N-representability conditions along a potential curve: starting from 6 electrons in 6 orbitals of the molecule C[Si]1=NCC1 with its C1–Si bond stretched to 2.15 Å

We compare three geometries.
A. The molecule C₃H₇NSi (SMILES C[Si]1=NCC1, with its heavy atoms numbered from the left), with its C1–Si bond stretched from 1.88 to 2.15 Å. Bond lengths in Å: Si–N 1.65; C1–H8 1.08.
B. The molecule C₃H₇NSi, with its C1–Si bond stretched from 1.88 to 2.90 Å. Bond lengths in Å: Si–N 1.65; C1–H8 1.08.
C. The molecule C₃H₇NSi, with its C1–Si bond stretched from 1.88 to 3.40 Å. Bond lengths in Å: Si–N 1.65; C1–H8 1.08.

We keep 6 electrons in 6 atom-centred combinations of RHF/6-31G orbitals, and freeze the other 40. They are 1 = sp(C1→H8), 2 = s(H8), 3 = sp(C1→Si), 4 = sp(Si→C1), 5 = p(Si), 6 = p(N). At C, 3 = p(C1→Si), 5 = pz(Si) and 6 = pz(N).

H = Σ h_pq E_pq + ½ Σ (pq|rs)(E_pq E_rs − δ_qr E_ps), where E_pq = a_p†a_q + b_p†b_q, and a and b annihilate up and down electrons. Our bounds are for this finite model, defined by these rounded integrals, with h_pq = h_qp, (pq|rs) = (qp|rs) = (rs|pq) and all others zero. Repulsion integrals under 3 were replaced by their mean field. All energies are in millihartree. H leaves out the nuclear repulsion and the frozen electrons' energy, which change with the geometry, so only the gaps can be compared between geometries. Each integral is given at A/B/C.
h11 = −2170/−1951/−1839, h22 = −1760/−1623/−1549, h33 = −2177/−1843/−1716, h44 = −1832/−1677/−1604, h55 = −1506/−1388/−1343, h66 = −1442/−1391/−1373, h12 = −418/−429/−431, h13 = −144/−89/−71, h14 = −43/−11/0, h23 = −45/10/24, h24 = −30/−8/−1, h34 = −233/−104/−76, h56 = −89/−96/−97
(11|11) = 776/789/792, (11|22) = 488/491/492, (11|33) = 602/541/514, (11|44) = 293/227/193, (11|55) = 215/170/148, (11|66) = 144/121/109, (22|22) = 824/825/825, (22|33) = 360/333/320, (22|44) = 224/183/160, (22|55) = 178/146/130, (22|66) = 134/113/102, (33|33) = 686/531/479, (33|44) = 353/261/223, (33|55) = 248/200/181, (33|66) = 165/156/153, (44|44) = 488/462/449, (44|55) = 368/358/355, (44|66) = 240/225/221, (55|55) = 379/378/378, (55|66) = 269/268/267, (66|66) = 685/686/686
(12|12) = 14/13/13, (13|13) = 62/55/52, (14|14) = 3/0/0, (23|23) = 5/5/5, (34|34) = 11/5/3, (45|45) = 50/56/59, (56|56) = 5/5/5
(11|12) = 0/5/6, (11|13) = 21/8/5, (11|14) = 14/3/0, (11|23) = 9/4/3, (11|24) = −4/−3/−3, (11|34) = −12/−11/−13, (11|56) = −6/−3/−3, (22|12) = 24/24/24, (22|13) = 16/0/−4, (22|14) = 13/4/0, (22|23) = −16/−21/−20, (22|24) = −8/−10/−10, (22|56) = −3/0/0, (33|12) = −18/−11/−9, (33|13) = 27/18/14, (33|14) = 6/0/0, (33|23) = 19/13/12, (33|24) = −3/0/0, (33|34) = 3/−4/−7, (33|56) = −7/−4/−3, (44|13) = 18/15/11, (44|14) = −3/0/0, (44|23) = 10/8/6, (44|24) = −4/0/0, (44|34) = 24/6/0, (44|56) = −8/−8/−8, (55|13) = 10/9/7, (55|14) = −4/0/0, (55|23) = 6/4/3, (55|24) = −3/0/0, (55|34) = 6/0/0, (66|13) = 7/6/5, (66|23) = 3/0/0, (66|34) = −10/−12/−10, (66|56) = −12/−12/−12
(12|13) = 5/0/0, (12|23) = 0/−3/−3, (13|14) = −3/−4/−4, (13|23) = −3/0/0, (13|34) = 5/0/0, (35|45) = 0/3/4, (45|46) = −6/−6/−6

We want one set of conditions that bounds the energy E of the lowest singlet well at all three geometries. Which are needed where? The variational 2-RDM (two-electron reduced density matrix) lower bound, or bootstrap, is a semidefinite program. Its unknowns are the one- and two-body moments (expectation values), and it minimizes ⟨H⟩ under conditions that the true state meets. The moments that it finds, the minimizer, need not be those of any state. They can be taken real, and averaged over spin rotations and the changes of orbitals' signs that leave H unchanged. We start with the sum rules ⟨N⟩ = 6, ⟨E_pq N⟩ = 6⟨E_pq⟩ and ⟨S²⟩ = 0, and with ⟨O†O⟩ ≥ 0 for every O that removes two electrons (the P condition), adds two (Q) or moves one (G). At each step we try further conditions, going on to larger ones, up to a limit, if none gains much. We shortlist them by their results, and from that list keep the cheapest that lowers the largest gap at least nine tenths as much as the best.

For orbital 1, say, α1 = a1†a1, β1 = b1†b1, α1′ = 1 − α1, n1 = E11, q1 = n1 − 1, S1 is its spin, and s1 projects on single occupation. Numbers are computed in floating point unless they are called proved. Proved bounds are rounded outwards. Unproved energies and gains can be off by 1 in their last digit, as we round them so that they add up. Working uses the printed numbers, an expectation value given without working uses the unrounded moments, and a 0 may be a small number rounded.

The upper bounds come from trial states. Their main configurations are given as the number of electrons in each orbital, with their weights rounded down.
At A, the lowest singlet eigenvector is at −7869.710, with 111111 25.1%, 201111 11.7%, 112011 9.0%, 111102 8.5%, 021111 6.3%, 110211 6.2%.
At B, the lowest singlet eigenvector is at −7145.081, with 111111 28.3%, 201111 12.6%, 110211 8.9%, 111102 8.6%, 021111 7.4%, 200211 4.9%.
At C, the lowest singlet eigenvector is at −6887.121, with 111111 28.2%, 201111 12.4%, 110211 10.5%, 111102 8.2%, 021111 7.5%, 200211 5.8%.

Step 1. P, Q and G leave gaps of 3.410, 5.431 and 6.645.

We look at A. We show a few of the moments, rounded, in units of 10⁻⁴. We mostly pick ones that differ a lot from the trial state's, or that a test below depends on.
moment | meaning | trial state | minimizer
S3·S5 | spin correlation of sp(C1→Si) and p(Si) | −301 | −418
S3·S6 | spin correlation of sp(C1→Si) and p(N) | 275 | 411
S4·S5 | spin correlation of sp(Si→C1) and p(Si) | 275 | 416
S4·S6 | spin correlation of sp(Si→C1) and p(N) | −301 | −421
S5·S6 | spin correlation of p(Si) and p(N) | −5206 | −5238
E31² | a pair from sp(C1→H8) to sp(C1→Si) | −79 | −135
E54E64 | electrons from sp(Si→C1) to p(Si) and from sp(Si→C1) to p(N) | 36 | 341
Against the trial state, the minimizer changes the terms of H that move no electrons by −5.50. Among the others, it saves most on moving two electrons from sp(Si→C1) to p(Si) and p(N) (−0.37), then a pair from sp(C1→H8) to sp(C1→Si) (−0.35), then a pair from sp(Si→C1) to p(Si) (−0.29).

To find the numbered tests, we scan thousands of simple inequalities at the minimizer, and pick a few that it breaks, favouring short ones with a large estimated gain. For contrast, we sometimes add one that it meets.

(1) W = 8 S3·S4 + 3 S4·S6 vanishes unless sp(Si→C1) has an unpaired electron. If only orbital 3 has one too, W ≥ −6, and if only 6 has, W ≥ −9/4. If both have, W is 11/4 in the quartet and −25/4 or ¾ in the doublets. So W ≥ −(25/4) s4.
⟨(25/4) s4 + 8 S3·S4 + 3 S4·S6⟩ = (25/4)(6242) + 8(−4675) + 3(−421) = 349.5, so it holds. The trial state gives 903.

Erdahl's T1 condition is ⟨O†O + OO†⟩ ≥ 0 for any sum O of products of three annihilators. The three-body terms cancel.
(2) This tests the amplitude for moving two electrons from sp(C1→Si) and p(Si) to sp(Si→C1) and p(N) with the T1 operators u = b3a5a6, v = a3b5a6 and w = a4a6b6, writing (u,v) for ⟨u†v + vu†⟩.
(u,u) = ⟨β3α5α6 + β3′α5′α6′⟩ = ⟨¼ + ¼ q3q5 + ¼ q3q6 + ¼ q5q6 − ⅓ S3·S5 − ⅓ S3·S6 + ⅓ S5·S6⟩ = 2500 + ¼(−45) + ¼(46) + ¼(−3006) − ⅓(−418) − ⅓(411) + ⅓(−5238) ≈ 5.1
(v,v) = ⟨α3β5α6 + α3′β5′α6′⟩ = ⟨¼ + ¼ q3q5 + ¼ q3q6 + ¼ q5q6 − ⅓ S3·S5 + ⅓ S3·S6 − ⅓ S5·S6⟩ = 2500 + ¼(−45) + ¼(46) + ¼(−3006) − ⅓(−418) + ⅓(411) − ⅓(−5238) ≈ 3771
(w,w) = ⟨α4α6β6 + α4′α6′β6′⟩ = ⟨½ − ½ s6 + ½ q4q6⟩ = 5000 − ½(6997) + ½(−39) = 1482
(u,v) = ⟨−a3†b5†b3a5⟩ = ⟨⅔ S3·S5⟩ = ⅔(−418) ≈ −279
(u,w) = ⟨a4†b6†b3a5⟩ = ⟨⅙ E43E65 + ⅓ E63E45⟩ = ⅙(8633) + ⅓(−3920) ≈ 132
(v,w) = ⟨−a4†b6†b5a3⟩ = ⟨−⅓ E43E65 − ⅙ E63E45⟩ = −⅓(8633) − ⅙(−3920) ≈ −2224
For O = 6u + v + w, (O,O) = 36(5.1) + 3771 + 1482 + 12(−279) + 12(132) + 2(−2224) ≈ −775, which is impossible. The trial state gives 157.

We look at B.
moment | meaning | trial state | minimizer
S1·S3 | spin correlation of sp(C1→H8) and sp(C1→Si) | 143 | 273
S3·S5 | spin correlation of sp(C1→Si) and p(Si) | −582 | −700
S4·S5 | spin correlation of sp(Si→C1) and p(Si) | 503 | 681
S5·S6 | spin correlation of p(Si) and p(N) | −5232 | −5305
E54² | a pair from sp(Si→C1) to p(Si) | −97 | −224
Against the trial state, the minimizer changes the terms of H that move no electrons by −10.46. Among the others, it saves most on moving a pair from sp(Si→C1) to p(Si) (−0.71), then a pair from sp(C1→H8) to sp(C1→Si) (−0.42), then two electrons from sp(Si→C1) to p(Si) and p(N) (−0.38).

(3) An odd number of electrons in sp(C1→Si), p(Si) and p(N) leaves a net spin. With Y = q3 − q5 − q6 and T = S3 + S5 + S6, Y + 2Tz is odd, so its square is at least 1, and averaging over rotations gives 3Y² + 4T² ≥ 3.
⟨Y²⟩ = ⟨3 − s3 − s5 − s6 − 2 q3q5 − 2 q3q6 + 2 q5q6⟩ = 30000 − 6865 − 7096 − 7160 − 2(459) − 2(−429) + 2(−2858) = 3103
⟨T²⟩ = ⟨¾ s3 + ¾ s5 + ¾ s6 + 2 S3·S5 + 2 S3·S6 + 2 S5·S6⟩ = ¾(6865) + ¾(7096) + ¾(7160) + 2(−700) + 2(635) + 2(−5305) ≈ 5101
⟨3Y² + 4T² − 3⟩ = 3(3103) + 4(5101) − 30000 = −287, which is impossible. The trial state gives 89. Mixing in 287/376 ≈ 76% of the trial state would repair it, so alone it can close at most that much of the gap.

We look at C.
moment | meaning | trial state | minimizer
q4q5 | excess electrons in sp(Si→C1) times excess electrons in pz(Si) | −562 | −758
S1·S3 | spin correlation of sp(C1→H8) and p(C1→Si) | 139 | 287
S2·S3 | spin correlation of s(H8) and p(C1→Si) | −148 | −305
S4·S5 | spin correlation of sp(Si→C1) and pz(Si) | 556 | 747
E54² | a pair from sp(Si→C1) to pz(Si) | −129 | −324
Against the trial state, the minimizer changes the terms of H that move no electrons by −13.40. Among the others, it saves most on moving a pair from sp(Si→C1) to pz(Si) (−1.15), then a pair from sp(C1→H8) to p(C1→Si) (−0.58), then two electrons from sp(Si→C1) to pz(Si) and pz(N) (−0.36).

(4) This tests the amplitude for moving two electrons from sp(Si→C1) and pz(Si) to p(C1→Si) and pz(N) with the T1 operators u = b4a5a6, v = a3a6b6 and w = a4a5b6.
(u,u) = ⟨β4α5α6 + β4′α5′α6′⟩ = ⟨¼ + ¼ q4q5 + ¼ q4q6 + ¼ q5q6 − ⅓ S4·S5 − ⅓ S4·S6 + ⅓ S5·S6⟩ = 13
(v,v) = ⟨α3α6β6 + α3′α6′β6′⟩ = ⟨½ − ½ s6 + ½ q3q6⟩ = 1088
(w,w) = ⟨α4α5β6 + α4′α5′β6′⟩ = ⟨¼ + ¼ q4q5 + ¼ q4q6 + ¼ q5q6 + ⅓ S4·S5 − ⅓ S4·S6 − ⅓ S5·S6⟩ = 4037
(u,v) = ⟨a3†b6†b4a5⟩ = ⟨⅙ E34E65 + ⅓ E64E35⟩ = −154
(u,w) = ⟨−a4†b6†b4a6⟩ = ⟨⅔ S4·S6⟩ = −524
(v,w) = ⟨a3†a6†a5a4⟩ = ⟨⅙ E34E65 − ⅙ E64E35⟩ = 1822
For O = 4u − v + w, (O,O) = 16(13) + 1088 + 4037 − 8(−154) + 8(−524) − 2(1822) = −1271, which is impossible. The trial state gives 42.

(5) W = 5 S5·S6 − 3 S4·S5 vanishes unless pz(Si) has an unpaired electron. If only orbital 6 has one too, W ≥ −15/4, and if only 4 has, W ≥ −¾. If both have, W is ½ in the quartet and −4 or 3 in the doublets. So W ≥ −4 s5.
⟨4 s5 + 5 S5·S6 − 3 S4·S5⟩ = 4(7076) + 5(−5289) − 3(747) = −382, which is impossible. The trial state gives 629.

T2 is like T1, but for products of a creator followed by two annihilators. Braces limit O to some orbitals. Three sets in braces give the orbitals for each of O's three factors. Doublet or quartet limits O to that spin. We can ask that a few orbitals have a positive reduced density matrix, with only the electron numbers and spins that the other orbitals can complete. Its higher moments are new unknowns, shared with any other condition on those orbitals.
A condition's cost is its number of Lagrange multipliers: one for an equation or inequality, and r(r + 1)/2 for each spin block with r rows, which makes 2034 for P, Q and G. Its gain is the rise in the bound when we add it and solve again.
To search for good orbitals for a type of condition, we estimate the gains of many choices at one geometry, solve with up to three of the most promising, and list the best at that geometry. Other candidates may just take the orbitals of a numbered test. In all we solve with 22 conditions, and list 13.
condition | cost | gain at A | gain at B | gain at C | largest gap
(3) alone | 1 | 0.000 | 0.137 | 0.305 | 6.340
(4) alone | 1 | 0.036 | 0.921 | 1.079 | 5.566
(2) with any coefficients | 6 | 0.519 | 0.049 | 0.000 | 6.645
(4) with any coefficients | 6 | 0.512 | 1.100 | 1.162 | 5.483
density matrix of {5,6} | 15 | 0.042 | 0.232 | 0.325 | 6.320
T1 on {6}{3,4}{5,6} | 24 | 1.133 | 1.695 | 2.094 | 4.551
quartet T2 on {3,5,6} | 45 | 0.720 | 1.246 | 1.471 | 5.174
quartet T2 on {3,4,5,6}†{4,6}{5,6} | 78 | 1.074 | 1.891 | 2.556 | 4.089
quartet T2 on {5,6}†{3,5,6}{4,5,6} | 78 | 0.937 | 1.594 | 1.845 | 4.800
density matrix of {3,4,6} | 105 | 1.283 | 1.247 | 1.073 | 5.572
density matrix of {4,5,6} | 105 | 1.546 | 2.887 | 3.764 | 2.881
(5) for every choice of orbitals | 120 | 0.000 | 0.066 | 0.243 | 6.402
T1 on {3,4,5,6} | 220 | 1.818 | 3.176 | 4.215 | 2.430
We keep T1 on {3,4,5,6}, and the gaps become 1.592, 2.255 and 2.430.

Step 2. The largest gap is at C.
moment | meaning | trial state | minimizer
q1q3 | excess electrons in sp(C1→H8) times excess electrons in p(C1→Si) | −544 | −586
S1·S3 | spin correlation of sp(C1→H8) and p(C1→Si) | 139 | 293
S2·S4 | spin correlation of s(H8) and sp(Si→C1) | 125 | 268
E31² | a pair from sp(C1→H8) to p(C1→Si) | −96 | −169
E31E41 | electrons from sp(C1→H8) to p(C1→Si) and from sp(C1→H8) to sp(Si→C1) | 88 | 237

(6) This tests the spins and occupations of sp(C1→H8), s(H8) and p(C1→Si) with the T1 operators u = a1a2b3 and v = a1b2a3.
(u,u) = ⟨α1α2β3 + α1′α2′β3′⟩ = ⟨¼ + ¼ q1q2 + ¼ q1q3 + ¼ q2q3 + ⅓ S1·S2 − ⅓ S1·S3 − ⅓ S2·S3⟩ = 2500 + ¼(−4162) + ¼(−586) + ¼(558) + ⅓(−4358) − ⅓(293) − ⅓(−292) = −0.5, which is already impossible
(v,v) = ⟨α1β2α3 + α1′β2′α3′⟩ = ⟨¼ + ¼ q1q2 + ¼ q1q3 + ¼ q2q3 − ⅓ S1·S2 + ⅓ S1·S3 − ⅓ S2·S3⟩ = 2500 + ¼(−4162) + ¼(−586) + ¼(558) − ⅓(−4358) + ⅓(293) − ⅓(−292) ≈ 3100
(u,v) = ⟨−a2†b3†b2a3⟩ = ⟨⅔ S2·S3⟩ = ⅔(−292) ≈ −195
For O = 16u + v, (O,O) = 256(−0.5) + 3100 + 32(−195) = −3268, which is impossible. The trial state gives 1417.

We solve with 15 conditions, and list 6.
condition | cost | gain at A | gain at B | gain at C | largest gap
quartet T2 on {1,2,3} | 45 | 0.231 | 0.414 | 0.397 | 2.033
quartet T2 on {1,2,3,4}†{1,3}{2,3} | 78 | 0.395 | 0.591 | 0.572 | 1.858
density matrix of {1,2,3} | 105 | 0.681 | 1.220 | 1.381 | 1.049
(6) for every choice of orbitals | 120 | 0.013 | 0.298 | 0.291 | 2.139
T2 on {1,2,3,4}†{1}{2,3} | 172 | 0.296 | 0.693 | 0.769 | 1.661
T2 on {1,2,3,4}†{1}{1,2,3} | 246 | 0.394 | 0.845 | 0.945 | 1.485
We keep the density matrix of {1,2,3}, and the gaps become 0.911, 1.035 and 1.049.

Step 3. The largest gap is at C.
moment | meaning | trial state | minimizer
q4q5 | excess electrons in sp(Si→C1) times excess electrons in pz(Si) | −562 | −604
S1·S6 | spin correlation of sp(C1→H8) and pz(N) | 19 | −7
S2·S5 | spin correlation of s(H8) and pz(Si) | 19 | −7
S4·S6 | spin correlation of sp(Si→C1) and pz(N) | −660 | −706
E31² | a pair from sp(C1→H8) to p(C1→Si) | −96 | −134

(7) This tests the amplitude for moving an electron from sp(C1→H8) to sp(Si→C1) with the T1 operators u = a4a5a6 and v = a1a5a6.
(u,u) = ⟨α4α5α6 + α4′α5′α6′⟩ = ⟨¼ + ¼ q4q5 + ¼ q4q6 + ¼ q5q6 + ⅓ S4·S5 + ⅓ S4·S6 + ⅓ S5·S6⟩ = 2500 + ¼(−604) + ¼(582) + ¼(−2874) + ⅓(593) + ⅓(−706) + ⅓(−5215) = 0
(v,v) = ⟨α1α5α6 + α1′α5′α6′⟩ = ⟨¼ + ¼ q1q5 + ¼ q1q6 + ¼ q5q6 + ⅓ S1·S5 + ⅓ S1·S6 + ⅓ S5·S6⟩ = 2500 + ¼(−276) + ¼(265) + ¼(−2874) + ⅓(0) + ⅓(−7) + ⅓(−5215) ≈ 38
(u,v) = ⟨−a4†a1 + a4†a1α5 + a4†a1α6⟩ = ⟨−⅙ E41 + ⅙ E41q5 + ⅙ E41q6 − ⅙ E51E45 − ⅙ E61E46⟩ = −⅙(252) + ⅙(28) + ⅙(−22) − ⅙(−149) − ⅙(−193) = 16
For O = 4u − v, (O,O) = 16(0) + 38 − 8(16) = −90, which is impossible. The trial state gives 33. So alone it can close at most 90/123 ≈ 73% of the gap.

T2′ extends T2 by letting each of its two squares add its own single annihilators, on any of the same orbitals, to O.
We solve with 37 conditions, and list 10. From a long list like this one we also drop some at random, but never the best of all at that geometry.
condition | cost | gain at A | gain at B | gain at C | largest gap
(7) alone | 1 | 0.024 | 0.063 | 0.018 | 1.031
(7) with any coefficients | 3 | 0.030 | 0.082 | 0.028 | 1.021
quartet T2 on {1,2,4} | 45 | 0.001 | 0.001 | 0.003 | 1.046
T1 on {1,2,3,4} | 220 | 0.379 | 0.266 | 0.200 | 0.849
quartet T2 on {1,2,3,4,5}†{3,5,6}{4,5,6} | 465 | 0.057 | 0.076 | 0.079 | 0.970
T1 on {1,2,3,4,5} | 875 | 0.460 | 0.323 | 0.247 | 0.802
quartet T2 on {1,3,4,5,6} | 1275 | 0.119 | 0.165 | 0.175 | 0.874
all of T1 | 2695 | 0.614 | 0.508 | 0.449 | 0.600
T2′ on {1,3,4,5,6}†{3,6}{3,4,5,6} | 2810 | 0.126 | 0.239 | 0.275 | 0.796
quartet T2 on {1,2,3,4,5}†{1,3,4,5,6}{2,3,4,5,6} | 2850 | 0.493 | 0.404 | 0.363 | 0.686
We keep all of T1, and the gaps become 0.297, 0.527 and 0.600.

The non-parallelity error, the largest gap less the smallest, has gone from 3.235 to 0.303. For comparison, P, Q and G would leave 0.338, 0.596 and 0.696 with all of T1 at a cost of 2695, or 0.030, 0.057 and 0.068 with all of T2′ at a cost of 30201.

For the conditions that we kept, the Lagrange multipliers write H as a constant plus terms with nonnegative expectation values (a sum-of-squares certificate, too long to print). Rounding them and the trial states, checking in exact arithmetic and rounding the result outwards proves −7870.008 ≤ E(A) ≤ −7869.709, −7145.609 ≤ E(B) ≤ −7145.081 and −6887.722 ≤ E(C) ≤ −6887.121.
Evaluating the certificate in the trial state shows where the remaining gap at C is, rounded so as to add up: 0.090 in P, 0.023 in Q, 0.349 in G, 0.005 in the density matrix of {1,2,3} and 0.133 in all of T1. The other condition has under 0.001.